Lower bounds from smaller clusters, for charges (−2, −3, +4, +1) of masses (3, 1.5, 1, 1)

Four point charges move in continuous three-dimensional space, with H = Σ pᵢ²/2mᵢ + Σᵢ<ⱼ qᵢqⱼ/rᵢⱼ and ħ = 1. Particles 1 to 4 have charges −2, −3, +4, +1 and masses 3, 1.5, 1, 1. E is the bottom of the spectrum, at zero total momentum. Labels such as 13 name groups of particles. Bound E by splitting H.

Bounds are rounded outwards (lower ones down, upper ones up), with each ν in the sums over pairs rounded down. Gaps, and percentages of them, come from the printed numbers.

If H is split into pieces, E is at least the sum of their ground energies. An attraction −g/r with kinetic energy νk²/2, where the momentum k is conjugate to the separation, has the ground energy −g²/(2ν). An isolated pair has ν = 1/mᵢ + 1/mⱼ:
attracting pairs | g | ν | energy alone
13 | 8 | 4/3 | −24
14 | 2 | 4/3 | −1.5
23 | 12 | 5/3 | −43.2
24 | 3 | 5/3 | −2.7

Drop the repulsions (12, 34) and divide each particle's kinetic energy equally among its attractions. Rounded down, the pairs get ν₁₃ = ν₁₄ = 2/3; ν₂₃ = ν₂₄ = 5/6, so E ≥ −½[64/(2/3) + 4/(2/3) + 144/(5/6) + 9/(5/6)] = −142.80. Better, particle 1 gives all to 13; 2 gives all to 23; 3 gives 0.47 to 13 and 0.53 to 23; 4 gives 0.4 to 14 and 0.6 to 24. Then ν₁₃ = 0.8033; ν₁₄ = 0.4; ν₂₃ = 1.196; ν₂₄ = 0.6, and E ≥ −½[64/0.8033 + 4/0.4 + 144/1.196 + 9/0.6] ≥ −112.54.

At zero total momentum p₁ can be eliminated, and any combination Σcₙpₙ with cⱼ − cᵢ = 1 (and c₁ = 0) is conjugate to the separation of i and j. A semidefinite program picks
k₁₃ = 0.64p₂ + p₃ + 0.38p₄, ν₁₃ = 1.069
k₁₄ = 0.12p₂ + 0.09p₃ + p₄, ν₁₄ = 0.547
k₂₃ = −0.59p₂ + 0.41p₃ − 0.13p₄, ν₂₃ = 1.511
k₂₄ = −0.15p₂ − 0.06p₃ + 0.85p₄, ν₂₄ = 0.837
To three decimals, Σνk² is 0.991p₂² + 1.33p₃² + 1.332p₄² + 0.664p₂·p₃ + 0.67p₂·p₄ + 0.664p₃·p₄, and twice the kinetic energy is p₂² + 1.333p₃² + 1.333p₄² + 0.667p₂·p₃ + 0.667p₂·p₄ + 0.667p₃·p₄. Unrounded, the latter minus the former is positive semidefinite. So E ≥ −½[64/1.069 + 4/0.547 + 144/1.511 + 9/0.837] ≥ −86.62.

A triple can also keep part of a repulsion. Each takes a positive part of the kinetic form, which fixes its three ν (rounded here, with their shares of the isolated values; the rest of each is spent in triples that lack that pair). Its energy is at least inf (hφ)/φ for its Hamiltonian h and any φ > 0 (Barta). Here log φ is a polynomial of 255 terms in compactified distances, and Bernstein expansions verify the infimum. With optimized shares:
134: potential −0.72/r₁₃ − 2/r₁₄ + 1.28/r₃₄, with ν₁₃ = 0.1466 (11%), ν₁₄ = 0.9067 (68%), ν₃₄ = 0.5861 (29%). Its pair 14 alone would have −2.206, and the triple is above −2.222.
234: potential −1.68/r₂₃ − 3/r₂₄ + 2.72/r₃₄, with ν₂₃ = 0.2407 (14%), ν₂₄ = 0.7460 (45%), ν₃₄ = 0.3625 (18%). Its pair 24 alone would have −6.032, and the triple is above −6.080.
123: potential −7.28/r₁₃ − 10.32/r₂₃ + 6/r₁₂, with ν₁₃ = 1.176 (88%), ν₂₃ = 1.425 (86%), ν₁₂ = 0.718 (72%). Its pair 23 alone would have −37.37, and the triple is above −40.710.
No attraction goes to 124. So E ≥ −2.222 − 6.080 − 40.710 ≥ −49.02.

From above, 200 correlated Gaussians give E ≤ −48.41, in ball arithmetic. Relative to that energy:
pieces | E ≥ | gap | seconds
pairs, equal shares | −142.80 | 195% | –
pairs, tuned shares | −112.54 | 132% | –
pairs, mixed momenta | −86.62 | 79% | 0.03
triples | −49.02 | 1.3% | 46
Thus −49.02 ≤ E ≤ −48.41, from the row for triples. Triples close 98% of the gap that pairs leave.

The rest is uncertified. The triples' own trial energies add up to −48.85, so up to about 28% of their gap comes from bounding them, and the rest from the splitting. With the repulsions dropped, the best triples would give about −84.2. In the Gaussian state the repulsion is 18.5 (12) and 3.48 (34), or 58% of the pairs' gap of 38.21. Each triple's mean in that state exceeds its bound. The last column is the loss, relative to |E|, of the best splitting without that triple and its copies.
triple | mean | excess, over all copies | loss without it
134 | −2.044 | 0.178 | 2.4%
234 | −5.803 | 0.277 | 6.6%
123 | −40.563 | 0.147 | 57%

The relaxations' optimal ⟨1/r⟩, beside the Gaussian state's:
pairs | coupling | pairs' optimum | triples' optimum | Gaussians
12 | +6 | dropped | 3.0 | 3.09
13 | −8 | 7.48 | 4.2 | 4.20
14 | −2 | 3.66 | 1.3 | 0.929
23 | −12 | 7.94 | 6.7 | 6.73
24 | −3 | 3.58 | 1.2 | 0.884
34 | +4 | dropped | 1.0 | 0.871